The vorticity at which a superconducting disc nucleates in a non-uniform field

The linearized Ginzburg–Landau operator H = (−i∇ − A)² − 6r² acts on the continuum disc r < 1, with ∂ψ/∂r = 0 at r = 1. The field is B = 14 − 4r², so A_φ = 7r − r³. Which angular factor e^(imφ) has the lowest level E, and what is E?

Bounds are rounded outwards (lower ones down, upper ones up). Gaps come from the printed numbers.

The enclosed flux is Φ = 7r² − r⁴ quanta, and sector m has the potential (m − Φ)²/r² − 6r². Since 0 ≤ Φ ≤ 6, any m < 0 or m > 6 has a higher potential everywhere than the nearer of those two, and can't be lowest. Put x = r² and write the radial function as r^|m| f(x). For f > 0 obeying the boundary conditions, a sector's lowest level lies within the range of Hf/f (Barta). When its numerator and denominator are expanded in x^j(1 − x)^(n − j), with n the larger degree, Hf/f is a weighted mean of the ratios of their coefficients. Numerical solutions suggest separating the sectors at 2.1.

m = 4: Hf = −4x f″ − 20f′ − (56 − 51x + 14x² − x³)f, with f′(1) = −2f(1).
  f = 47 − 135x + 209x² − 221x³ + 168x⁴ − 88x⁵ + 28x⁶ − 4x⁷, f′ = −135 + 418x − 663x² + 672x³ − 440x⁴ + 168x⁵ − 28x⁶,
  Hf/f = (68 − 75x − 683x² + 3468x³ − 7900x⁴ + 10079x⁵ − 7397x⁶ + 3052x⁷ − 684x⁸ + 84x⁹ − 4x¹⁰)/(47 − 135x + 209x² − 221x³ + 168x⁴ − 88x⁵ + 28x⁶ − 4x⁷).
The ratios are 68/47 ≈ 1.45, 605/335 ≈ 1.81, 1702/1109 ≈ 1.53, 3464/2231 ≈ 1.55, 5232/3003 ≈ 1.74, 4945/2817 ≈ 1.76, 2898/1863 ≈ 1.56, 1246/857 ≈ 1.45, 444/262 ≈ 1.69, 96/48 ≈ 2.00, 8/4 ≈ 2.00, all below 2.1.

m = 0: Hf = −4x f″ − 4f′ + (43x − 14x² + x³)f, with f′(1) = 0.
  f = 2 − 2x + x², f′ = −2 + 2x,
  Hf/f = (8 + 70x − 114x² + 73x³ − 16x⁴ + x⁵)/(2 − 2x + x²).
The ratios are 8/2 ≈ 4.00, 110/8 ≈ 13.75, 246/13 ≈ 18.92, 231/11 ≈ 21.00, 108/5 ≈ 21.60, 22/1 ≈ 22.00, all above 2.1.

m = 1: Hf = −4x f″ − 8f′ − (14 − 45x + 14x² − x³)f, with f′(1) = −½f(1).
  f = 10 − 22x + 24x² − 13x³ + 3x⁴, f′ = −22 + 48x − 39x² + 12x³,
  Hf/f = (36 + 182x − 842x² + 1340x³ − 985x⁴ + 341x⁵ − 55x⁶ + 3x⁷)/(10 − 22x + 24x² − 13x³ + 3x⁴).
The ratios are 36/10 ≈ 3.60, 434/48 ≈ 9.04, 1006/102 ≈ 9.86, 1120/127 ≈ 8.82, 855/101 ≈ 8.47, 492/51 ≈ 9.65, 166/15 ≈ 11.07, 20/2 ≈ 10.00, all above 2.1.

m = 2: Hf = −4x f″ − 12f′ − (28 − 47x + 14x² − x³)f, with f′(1) = −f(1).
  f = 7 − 19x + 28x² − 25x³ + 13x⁴ − 3x⁵, f′ = −19 + 56x − 75x² + 52x³ − 15x⁴,
  Hf/f = (32 − 35x − 275x² + 1041x³ − 1530x⁴ + 1073x⁵ − 348x⁶ + 55x⁷ − 3x⁸)/(7 − 19x + 28x² − 25x³ + 13x⁴ − 3x⁵).
The ratios are 32/7 ≈ 4.57, 221/37 ≈ 5.97, 376/91 ≈ 4.13, 448/136 ≈ 3.29, 565/133 ≈ 4.25, 430/86 ≈ 5.00, 137/36 ≈ 3.81, 24/9 ≈ 2.67, 10/1 ≈ 10.00, all above 2.1.

m = 3: Hf = −4x f″ − 16f′ − (42 − 49x + 14x² − x³)f, with f′(1) = −(3/2)f(1).
  f = 54 − 150x + 232x² − 248x³ + 194x⁴ − 107x⁵ + 37x⁶ − 6x⁷, f′ = −150 + 464x − 744x² + 776x³ − 535x⁴ + 222x⁵ − 42x⁶,
  Hf/f = (132 − 334x + 6x² + 2210x³ − 6578x⁴ + 9712x⁵ − 8081x⁶ + 3757x⁷ − 919x⁸ + 121x⁹ − 6x¹⁰)/(54 − 150x + 232x² − 248x³ + 194x⁴ − 107x⁵ + 37x⁶ − 6x⁷).
The ratios are 132/54 ≈ 2.44, 986/390 ≈ 2.53, 2940/1312 ≈ 2.24, 6074/2688 ≈ 2.26, 8724/3694 ≈ 2.36, 8170/3549 ≈ 2.30, 5215/2412 ≈ 2.16, 2463/1144 ≈ 2.15, 810/362 ≈ 2.24, 154/69 ≈ 2.23, 20/6 ≈ 3.33, all above 2.1.

m = 5: Hf = −4x f″ − 24f′ − (70 − 53x + 14x² − x³)f, with f′(1) = −(5/2)f(1).
  f = 63 − 190x + 295x² − 295x³ + 193x⁴ − 75x⁵ + 13x⁶, f′ = −190 + 590x − 885x² + 772x³ − 375x⁴ + 78x⁵,
  Hf/f = (150 + 119x − 3282x² + 11216x³ − 18465x⁴ + 16472x⁵ − 7882x⁶ + 1932x⁷ − 257x⁸ + 13x⁹)/(63 − 190x + 295x² − 295x³ + 193x⁴ − 75x⁵ + 13x⁶).
The ratios are 150/63 ≈ 2.38, 1469/377 ≈ 3.90, 3070/1043 ≈ 2.94, 4174/1742 ≈ 2.40, 5473/1916 ≈ 2.86, 4747/1428 ≈ 3.32, 2070/720 ≈ 2.88, 518/237 ≈ 2.19, 148/46 ≈ 3.22, 16/4 ≈ 4.00, all above 2.1.

m = 6: Hf = −4x f″ − 28f′ − (84 − 55x + 14x² − x³)f, with f′(1) = −3f(1).
  f = 21 − 65x + 96x² − 82x³ + 39x⁴ − 8x⁵, f′ = −65 + 192x − 246x² + 156x³ − 40x⁴,
  Hf/f = (56 + 471x − 3077x² + 6859x³ − 7435x⁴ + 4061x⁵ − 1068x⁶ + 151x⁷ − 8x⁸)/(21 − 65x + 96x² − 82x³ + 39x⁴ − 8x⁵).
The ratios are 56/21 ≈ 2.67, 919/103 ≈ 8.92, 1788/229 ≈ 7.81, 1424/305 ≈ 4.67, 1110/264 ≈ 4.20, 992/149 ≈ 6.66, 399/53 ≈ 7.53, 36/11 ≈ 3.27, 10/1 ≈ 10.00, all above 2.1.

So the ground state has m = 4. Polynomials fitted to flatten Hf/f about the numerical energies, checked exactly, for it and for m = 3, which lies about 0.659 higher:
degree | E ≥ | E ≤ | m = 3 level ≥ | ≤ | E's gap/splitting | seconds
3 | −10 | 9 | −7 | 8 | 29 | 0.01
4 | −0.9 | 3.7 | 0.4 | 3.9 | 7.0 | 0.02
6 | 1.64 | 1.81 | 2.32 | 2.45 | 0.26 | 0.02
8 | 1.7269 | 1.7301 | 2.3858 | 2.3883 | 0.0049 | 0.03
11 | 1.7284954 | 1.7284999 | 2.3870303 | 2.3870338 | 6.8e-6 | 0.05

The candidate sectors' lowest levels are about 11.866 (m = 0), 8.433 (m = 1), 4.818 (m = 2), 2.387 (m = 3), 1.728 (m = 4), 3.058 (m = 5) and 6.461 (m = 6). The commutator bound H ≥ B − 6r² would claim 4, which is false here: it omits a boundary term.

The lowest sector as B is scaled:
factor | m | lower | upper
0.3 | 1 | −1.9465 | −1.9464
0.55 | 2 | −0.7061 | −0.7060
0.85 | 3 | 0.8846 | 0.8847
1 | 4 | 1.7284 | 1.7285
1.1 | 4 | 2.3662 | 2.3663